Is there a complete gap above band 2 of a rectangular lattice with plane group p2gg?

An atom in the infinite continuum has H = −∇² + V with

V = 1.5 cos x cos y + 0.5 sin 2x sin y.

The coordinates are the phases bᵢ·r of the cell's reciprocal basis, so ∇² = ∂x² + 0.5∂y², with energies in units of ħ²b₁²/2m. Reciprocal vectors G = (h, j) have integer entries, and |G|² = h² + 0.5j². Bound Δ = min E₃(k) − max E₂(k), over the whole Brillouin zone of the primitive cell.

Bounds are rounded outwards (lower ones down, upper ones up), and squared distances are rounded up. Percentages and bounds on Δ come from the printed numbers, unless marked “before rounding” or “by slope”.

Term by term V ≥ −(1.5×1 + 0.5×1) = −2, and subdividing the cell proves V ≥ v = −1.51. Treated as separate oscillators (uncertified), the wells give Δ ≈ 0.81.

well at (in units of π) | per primitive cell | V | curvatures κ | quanta √(2κ) | lowest level
(0, 1) | 2 | −1.50 | 0.325, 1.93 | 0.806, 1.96 | −0.12

Symmetry and time reversal leave 1/4 of the zone, a quadrilateral with corners Γ = (0, 0), Y = (0, 1/2), X = (1/2, 0) and S = (1/2, 1/2), where |k|² ≤ 3/8. Plane waves up to a cutoff give upper bounds. On the rest H(k) ≥ d(G) = (|G| − |k|max)² − 1.51. If every d exceeds 0.7, subtracting Σ V|G⟩⟨G|V/(d − 0.7) over them (Schur) gives a lower matrix, whose levels below 0.7 are lower bounds at every k. Where a coarse search puts the edges, the two matrices give:

G² up to | waves | least d | E₂ at Γ | E₃ at Γ
2 | 11 | (√3 − 0.612)² − 1.51 ≈ −0.3 | ≤ −0.047, no lower bound | ≤ 0.501, no lower bound
5.5 | 27 | (√6 − 0.612)² − 1.51 ≈ 1.9 | [−0.162, −0.133] | [0.342, 0.368]
11 | 51 | (√12 − 0.612)² − 1.51 ≈ 6.6 | [−0.13974, −0.13960] | [0.36243, 0.36266]
22 | 101 | (√24 − 0.612)² − 1.51 ≈ 16.9 | [−0.139679, −0.139677] | [0.362534, 0.362535]

With 101 waves, the symmetry points and corners show that Δ ≤ 0.363 + 0.14 = 0.503:

k | levels for V = 0 | lower bands, roughly | E₂ | E₃
Γ | 0, 1/2 (×2) | −0.36 | [−0.140, −0.139] | [0.362, 0.363]
Y | 1/8 (×2), 9/8 (×6) | −0.27 | [−0.272, −0.271] | [0.629, 0.630]
X | 1/4 (×2), 3/4 (×4) | −0.24 | [−0.240, −0.239] | [0.574, 0.575]
S | 3/8 (×4) | −0.23 | [−0.235, −0.234] | [0.465, 0.466]

In between, use that H(k) − |k|² is affine in k. Cut the domain into six cells and freeze the two lowest states of each centre. Their top Ritz value is at least E₂ and convex in k, so the corners prove E₂ ≤ −0.094:

corners | top Ritz value there
Γ, (0, 1/4), (1/4, 1/4) | −0.099, −0.171, −0.159
Γ, (1/4, 0), (1/4, 1/4) | −0.094, −0.145, −0.163
(0, 1/4), Y, (1/4, 1/4) | −0.177, −0.250, −0.153
(1/4, 0), X, (1/4, 1/4) | −0.150, −0.194, −0.152
(1/4, 1/4), Y, S | −0.177, −0.202, −0.148
(1/4, 1/4), X, S | −0.154, −0.182, −0.179

For E₃, cut the domain afresh, and in each cell add to the lower matrix a large multiple of the projector on the centre's two lowest states. That has rank two, so the least eigenvalue μ is still at most E₃. For any point c, μ − |k − c|² is concave in k, so its least value at the corners bounds the whole cell. With rounded entries this gives E₃ ≥ 0.342:

corners | μ there | c | squared distance to c | least difference
Γ, (0, 1/4), (1/8, 1/8) | 0.342, 0.430, 0.395 | Γ | 0, 0.032, 0.024 | 0.342
Γ, X, (1/4, 1/4) | 0.355, 0.550, 0.426 | (0.05, 0) | 0.003, 0.203, 0.072 | 0.347
(0, 1/4), Y, (1/4, 1/4) | 0.442, 0.615, 0.429 | (0.15, 0.25) | 0.023, 0.054, 0.010 | 0.419
(1/8, 1/8), (0, 1/4), (1/4, 1/4) | 0.389, 0.443, 0.449 | (1/8, 1/8) | 0, 0.024, 0.024 | 0.389
(1/4, 1/4), Y, S | 0.435, 0.614, 0.398 | (0.42, 0.42) | 0.044, 0.180, 0.010 | 0.388
(1/4, 1/4), X, S | 0.438, 0.531, 0.412 | (0.41, 0.41) | 0.039, 0.093, 0.013 | 0.399

Conversely, E₂ ≥ −0.139679 at Γ and E₃ ≤ 0.362535 there too, so Δ ≤ 0.502214. The slack is the distance to that, as a share of its size. Now bisect the worst cell repeatedly, each half keeping its parent's bound if that is better. Here the corner values and distances aren't rounded. For comparison, the last column uses only that √(E + 1.51) has slope at most 1 in k, with at least as many cells.

cells | max E₂ ≤ | min E₃ ≥ | Δ ≥ | slack | time | Δ ≥, by slope
2 + 2 | 0.019 | 0.220 | 0.201 | 60% | 18 ms | −1.153
6 + 6 | −0.094 | 0.342 | 0.436 | 13% | 80 ms | −0.362
24 + 24 | −0.13958 | 0.36249 | 0.50207 | 0.029% | 0.4 s | 0.067

So 0.50207 ≤ Δ ≤ 0.502214, and the gap is complete. Before rounding, the cutoff's uncertainty in the two levels behind the upper bound makes up under 1% of this interval. Discarding the cells whose bounds rule them out puts the maximum within 0.077 of Γ and the minimum within 0.02 of Γ, up to symmetry. The oscillator estimate is about 1.6 times the gap.

The same proof at other depths gives:

V scaled by | max E₂ | min E₃ | Δ
0.25 | [0.433, 0.434] | [0.450, 0.452] | [0.016, 0.019]
0.5 | [0.271, 0.273] | [0.465, 0.466] | [0.192, 0.195]
0.75 | [0.075, 0.076] | [0.422, 0.423] | [0.346, 0.348]
1 | [−0.139679, −0.13958] | [0.36249, 0.362535] | [0.50207, 0.502214]